A random-field ferromagnet on the diamond lattice, repeating every 24 sites

The infinite diamond lattice has sites (0,0,0), (1,1,1), repeated with periods (2,2,0), (2,0,2) and (0,2,2), with metric R² = x² + y² + z². Spins σ = ±1 have H = −Σ J σσ′ − Σ η σ, with bonds on the pairs at R² = 3. The couplings have periods (6,6,0), (4,0,4) and (0,4,4). A cell's sites are a (0,0,0), b (2,2,0), c (4,4,0), d (1,1,1), e (3,3,1), f (5,5,1), g (2,0,2), h (0,2,2), i (4,2,2), j (2,4,2), k (6,4,2), l (4,6,2), m (3,1,3), n (1,3,3), o (5,3,3), p (3,5,3), q (7,5,3), r (5,7,3), s (2,2,4), t (4,4,4), u (6,6,4), v (3,3,5), w (5,5,5), x (7,7,5). Two letters name a bond, which may cross into the next cell. Unless listed, J = 1 and η = 0.

Sample 1: η = −1 on a, l, o; η = 1 on i, s, u, x; η = −2 on h; η = −3 on d, n, p; η = 3 on m, q, v; η = 4 on g, j, w.
Sample 2: η = −1 on d, o, t; η = 1 on k, q, x; η = −2 on f, h, m; η = 2 on e, i, j; η = 3 on l; η = −4 on s; η = 4 on p.
Sample 3: η = −1 on i, k, v; η = 1 on d, f, g, t; η = −2 on o, u, w; η = 2 on m; η = −3 on n; η = 4 on p.
Sample 4: η = −1 on l; η = 1 on b; η = −2 on f; η = 2 on j, k; η = −3 on r, x; η = 3 on a; η = −4 on e, t; η = 4 on p, w.

Bound each sample's ground-state energy per cell, E₀, over all configurations of the infinite lattice.

Per cell, E = −S + 2W, where S is the sum of the strengths |J| and |η|, and W is that sum over the broken (positive) terms. A path of bonds between opposite fields, written [a…b], must break a bond or an end's field. If such paths are weighted so that those through each term add to at most its strength, their total weight is at most W. Those tried here repeat no letter and have at most 6 terms.

Sample 1 has S = 87. Its shortest candidates have 3 terms ([am], [dg], [hv], [io], [jn], [jp], [lx], [ns]), and the best weights give W ≥ 8. Breaking am, dg, hv, io, jn, jp, lx, ns in every cell would pay for these, but gives [hru] no break. Allowing up to 4, 5 terms (45, 168 candidates) gives 10, 13.
The certificate puts weight 1 on [dg], [hv], [jp], [jn], [lx], [ns], [hru], [man], [otw], [ptv], [afcq], [dboi], [jebp]. So E₀ ≥ −87 + 2·13 = −61.
Setting σ = −1 only on a, d, h, n breaks af, am, bd, dg, hr, hv, jn, ns, l, o, p (a single letter is a field), so W = 13 and E₀ = −61. The shortest paths proved 62% of W.

Sample 2 has S = 77. Its shortest candidates have 3 terms ([fk], [fl], [im], [io], [ko], [pt], [sx]), and the best weights give W ≥ 6. Breaking fl, im, io, pt, sx, k in every cell would pay for these, but gives [dgq] no break. Allowing up to 4, 5 terms (37, 122 candidates) gives 10, 12.
The certificate puts weight 1 on [fk], [io], [sx], [dbp], [ecf], [hrl], [ims], [jwt], [jns], [mgq], [lfam], [ptvs]. So E₀ ≥ −77 + 2·12 = −53.
Setting σ = −1 only on a, d, f, g, h, m, n, s, v breaks bd, cf, fk, fl, gq, hr, im, jn, sx, tv, o, t, so W = 12 and E₀ = −53. The shortest paths proved 50% of W.

Sample 3 has S = 70. Its shortest candidates have 3 terms ([fk], [gv], [im], [ot], [tv], [tw]), and the best weights give W ≥ 4. Breaking fk, gv, im, t in every cell would pay for these, but gives [dhn] no break. Allowing up to 4, 5 terms (32, 96 candidates) gives 9, 10.
The certificate puts weight 1 on [fk], [gv], [im], [tw], [dan], [msn], [njp], [otp], [obp], [plru]. So E₀ ≥ −70 + 2·10 = −50.
Setting σ = −1 on the whole cell breaks d, f, g, m, p, t, so W = 10 and E₀ = −50. The shortest paths proved 40% of W.

Sample 4 has S = 81. Its shortest candidates have 3 terms ([af], [be], [ej], [fk], [kx], [lp], [pt], [tw]), and the best weights give W ≥ 8. Breaking af, be, ej, fk, kx, lp, pt, tw in every cell would pay for these, but gives [bot] no break. Allowing up to 4, 5 terms (27, 84 candidates) gives 11, 14.
The certificate puts weight 1 on [af], [ej], [kx], [lp], [pt], [tw], [ebp], [wux], [anhr], [amie], [bokf], [ecqk], [jnsx], [toiw]. So E₀ ≥ −81 + 2·14 = −53.
Setting σ = +1 only on j, p, w breaks bp, ej, iw, jn, lp, pt, tw, uw, a, b, k, so W = 14 and E₀ = −53. The shortest paths proved 57% of W. A ground state can break terms with spare strength only at zero density, and here these are ad, bd, cf, cr, dg, dh, fl, gm, gq, gv, hv, jp, jw, lr, lx, ms, qu, ru, sv, tv, p, r, t, w.

All this took 2 s.